Two-orbital bosons with pair exchange on the anisotropic triangular lattice at filling 2

Each site of the infinite anisotropic triangular lattice (parallel chains, joined by zigzag bonds) holds any number of bosons a and b, with n = n_a + n_b. A site has 2 chain bonds and 4 zigzag bonds.
H = −Σ_chain K_ij − 3 Σ_zigzag K_ij + Σ u_i, with K_ij = a_i†a_j + b_i†b_j + h.c. and u = 110n(n − 1) − 10(a†² + b†²)(a² + b²).
Bound e, the lowest energy per site at mean density ⟨n⟩ = 2.

Bounds and percentage ranges are rounded outwards (lower ends down, upper ends up). Gaps and other percentages come from the printed numbers.

Anderson's bound writes H as a sum of overlapping cluster Hamiltonians h, each at least its lowest level. A chemical potential handles the density: replacing u by v = u − 195n shifts e by −390. Each h conserves N = Σ n, so small N can be diagonalized (levels at or near the minimum are rounded down, to certified floors). For the tail of large N, h is bounded by a sum of one-site floors, since ±K_ij ≤ n_i + n_j, and (a†² + b†²)(a² + b²) ≤ n² gives u ≥ −110n + 100n².
A chain bond has h = −K₁₂ + (1/14)(v₁ + v₂). For N = 0…4 the lowest levels are 0, −14.929, −28.161, −30.483, −30.5156. For whole n the floor is (50/7)n² − (319/14)n ≥ 10n − 37 on each end, so h ≥ 10N − 74, which is at least −24 from N = 5 on.
A zigzag bond has 3 times the h of a chain bond.
So e ≥ 390 − 30.5156 + 2 × (−91.5468) ≥ 176.390.

Trial states bound e from above. The best Gutzwiller product of one-site states that was found has n = 2. On-site energy 180 and hopping 0 give, allowing 0.001 for rounding errors, e ≤ 180.001. Products of clusters of 2 sites, holding 1/4 of the zigzag bonds, give 179.837. Those of 3 sites, holding 1/3 of the chain bonds and 1/3 of the zigzag bonds, give 179.765. A pair gas starts from n = 2 everywhere, each site in its lowest state, with energy 180. Exciting a bond to the normalized first-order correction to its two sites costs Δ = 220, with matrix element τ = 2√2 and 6√2 on chain and zigzag bonds. Let ψ be the square root of a distribution that excites disjoint bonds with weight y² each, y = 0.013 and 0.038. As ψ ≥ 0 and no off-diagonal element of H is positive, other hops can be dropped, and a bond that is excited with probability w adds at most w(Δ − 2τ/y). The monomer–dimer recursion gives w ≥ 0.0001669 and 0.001428. With 1 and 2 bonds per site that adds at most −0.683, so e ≤ 179.317.

In the table, a cluster's bonds first have equal weights within a class, each with its share of its ends. Then each u, n and bond gets its own weight. The chemical potential is optimized for every entry. Sectors up to the listed N are certified one by one, on symmetric states, which hold the lowest level by Perron–Frobenius. Gaps from the reweighted bounds to 179.317 are relative to T = 1.35, the size of the retained hopping energy in the pair gas.
clusters | sites | N ≤ | states in the largest sector | e ≥ (equal) | e ≥ (reweighted) | gap | seconds
bonds | 2, 2 | 18 | 670 | 176.391 | 176.391 | 217% | 1
pairs of adjacent bonds of one class | 3, 3 | 9 | 1036 | 177.585 | 178.018 | 96% | 2
triangles | 3 | 9 | 1036 | 177.886 | 178.024 | 96% | 1
two triangles on one bond | 4, 4 | 14 | 58200 | 178.350 | 178.482 | 62% | 110

Once averaged over the lattice's symmetries, a state has the same ⟨n⟩, ⟨u⟩ and ⟨K⟩ throughout each class, and reweighting exploits that. The optimum of the equally weighted two triangles on one bond has these uncertified averages:
part | averages | its best share of the class's u or K
α: 2 sites of degree 2 | ⟨n⟩ = 2.00, ⟨u⟩ = 181.76 | 0.01
β: 2 sites of degree 3 | ⟨n⟩ = 2.00, ⟨u⟩ = 181.70 | 0.45
2 chain bonds α–β | ⟨K⟩ = 0.29 | 0.47
2 zigzag bonds α–β | ⟨K⟩ = 0.58 | 0.23
1 zigzag bond β–β | ⟨K⟩ = 0.49 | 0.23
γ: 2 sites of degree 3 | ⟨n⟩ = 2.00, ⟨u⟩ = 181.68 | 0.44
δ: 2 sites of degree 2 | ⟨n⟩ = 2.00, ⟨u⟩ = 181.83 | 0.10
1 chain bond γ–γ | ⟨K⟩ = 0.29 | 0.53
4 zigzag bonds γ–δ | ⟨K⟩ = 0.50 | 0.54
After reweighting, ⟨u⟩ = 181.69 on sites, ⟨K⟩ = 0.27 on chain bonds and ⟨K⟩ = 0.49 on zigzag bonds. Leaving the weights of n, of u or of the bonds unoptimized gives 178.393, 178.359 or 178.418. With all weights free, also making equivalent sites agree on every P(n) up to n = 5 adds nothing visible. Thus 178.482 ≤ e ≤ 179.317, and the Gutzwiller bound is too high by 50% to 113% of T.

With the hopping scaled by s, using reweighted triangles (the Gutzwiller bound stays at 180.001):
s | e ≥
1/4 | 179.885
1/2 | 179.531
3/4 | 178.918
5/4 | 176.824
3/2 | 175.292
2 | 171.125
As e is concave in s, the true hopping energy at s = 1 is at least (175.292 − 179.317)/0.5 = −8.05 and at most (179.317 − 179.885)/0.75 < −0.757.